Anisotropic Rabi model: lowest level of a sector

A doublet (σz = ±1, σ₊ = σ₋† = |↑⟩⟨↓|) couples to an untruncated oscillator a. In units of a's quantum,
H = a†a + 0.5σz + 1.5(aσ₊ + a†σ₋) + 0.2(a†σ₊ + aσ₋).
Enclose the lowest energy E among the states that H connects to |0,↓⟩ (no quanta).

Bounds are rounded outwards (lower ones down, upper ones up). Gaps, misses and percentage errors come from the printed numbers.

aσ₊ annihilates |0,↓⟩, and a†σ₊ and a†σ₋ alternately generate |0,↓⟩, |1,↑⟩, |2,↓⟩, |3,↑⟩, |4,↓⟩, …. In this chain d(n) = ⟨n|H|n⟩ and β(n) = ⟨n−1|H|n⟩², counting sites from 0.
|2j,↓⟩: d(2j) = 2j − 0.5, β(2j) = 2.25(2j).
|2j+1,↑⟩: d(2j+1) = (2j+1) + 0.5 = 2j + 1.5, β(2j+1) = 0.04(2j+1).
Thus d = −0.5, 1.5, 1.5, 3.5, 3.5, 5.5, 5.5, 7.5, … and β = 0, 0.04, 4.5, 0.12, 9, 0.2, 13.5, 0.28, ….

For any weight q > 0, a link can lower the energy by at most qψ(n)² + (β/q)ψ(n−1)², by a completed square. So H ≥ diag R, with R(n) = d(n) − q(n) − β(n+1)/q(n+1) and q(0) = 0. The weights q(2j) = 2j and q(2j+1) = 0.125(2j+1) give
R(2j) = 2j − 0.5 − 2j − 0.32 = −0.82,
R(2j+1) = 2j + 1.5 − 0.125(2j+1) − 2.25 = 1.75j − 0.875.
So R = −0.82, −0.875, −0.82, 0.875, −0.82, … and E ≥ R(1) = −0.875.

Now keep sites 0 to 5 exact. For the tail, q(2j) = 0.9(2j) and q(2j+1) = 0.5(2j+1) give
R(2j) = 2j − 0.5 − 0.9(2j) − 0.08 = 0.2j − 0.58,
R(2j+1) = 2j + 1.5 − 0.5(2j+1) − 2.5 = j − 1.5.
Beyond site 5, R(n) ≥ R(6) = 0.02 ≥ x = −0.7358, so there the pivots of H − x, eliminated inwards by p(n) = d(n) − x − β(n+1)/p(n+1), are at least q(n). From q(6) = 5.4, rounding down:
p(5): 6.2358 − 13.5/5.4 → 3.7358
p(4): 4.2358 − 0.2/3.7358 → 4.1822
p(3): 4.2358 − 9/4.1822 → 2.0838
p(2): 2.2358 − 0.12/2.0838 → 2.1782
p(1): 2.2358 − 4.5/2.1782 → 0.1698
p(0): 0.2358 − 0.04/0.1698 → 0.0002
All are positive, so E ≥ −0.7358. The state ψ = (85, −100, 97, −16, 11, −1) has Σψ² = 27012 and Σdψ² = −3612.5 + 15000 + 14113.5 + 896 + 423.5 + 5.5 = 26826, and the links subtract 2(8500√0.04 + 9700√4.5 + 1552√0.12 + 176√9 + 11√0.2) ≥ 46694.7, so ⟨H⟩ ≤ (26826 − 46694.7)/27012 ≤ −0.7355.

The coupling lowers the level by S = d(0) − E ≈ 0.236. Each row is a separate certificate, whose pivots keep more digits than the worked ones.
last site kept | lower (pivots) | upper (chain cut there) | gap/S | time
1 | −1.08 | −0.51 | 2.4 | 3 ms
2 | −0.744 | −0.715 | 0.12 | 3 ms
3 | −0.740 | −0.725 | 0.064 | 4 ms
5 | −0.73571 | −0.73560 | 4.7e-4 | 4 ms
6 | −0.7356866 | −0.7356848 | 7.6e-6 | 4 ms
8 | −0.7356858697 | −0.7356858661 | 1.5e-8 | 4 ms

The bound −0.875 misses by 59% of S, of which 37% is ⟨R⟩ − R(1) and 63% the dropped squares. Uncertified, ⟨a†a⟩ ≈ 1.12 and ⟨σz⟩ ≈ −0.242.

Second-order perturbation theory about site 0 gives −0.5 − 0.04/2 ≈ −0.520, which is too high by 91% of S. Fourth order adds (0.04/2²)(0.04/2 − 4.5/2) ≈ −0.022, and the sum, −0.542, is too high by 82% of S. Without the odd links (rotating-wave approximation) the lowest level is in the pair |1,↑⟩, |2,↓⟩, at 1.5 − √(0² + 4.5) ≈ −0.6213, which is too high by 48% of S.

With the couplings scaled by λ, new round weights, and the miss and S taken from each row's upper bound:
λ | bound from the least R | E | its miss/S
0.25 | −0.50250 | [−0.50135, −0.50134] | 87%
0.5 | −0.51000 | [−0.50693, −0.50692] | 45%
1.5 | −4.15 | [−1.82, −1.81] | 179%
2 | −7.53 | [−3.09, −3.08] | 172%
3 | −18.77 | [−6.69, −6.68] | 196%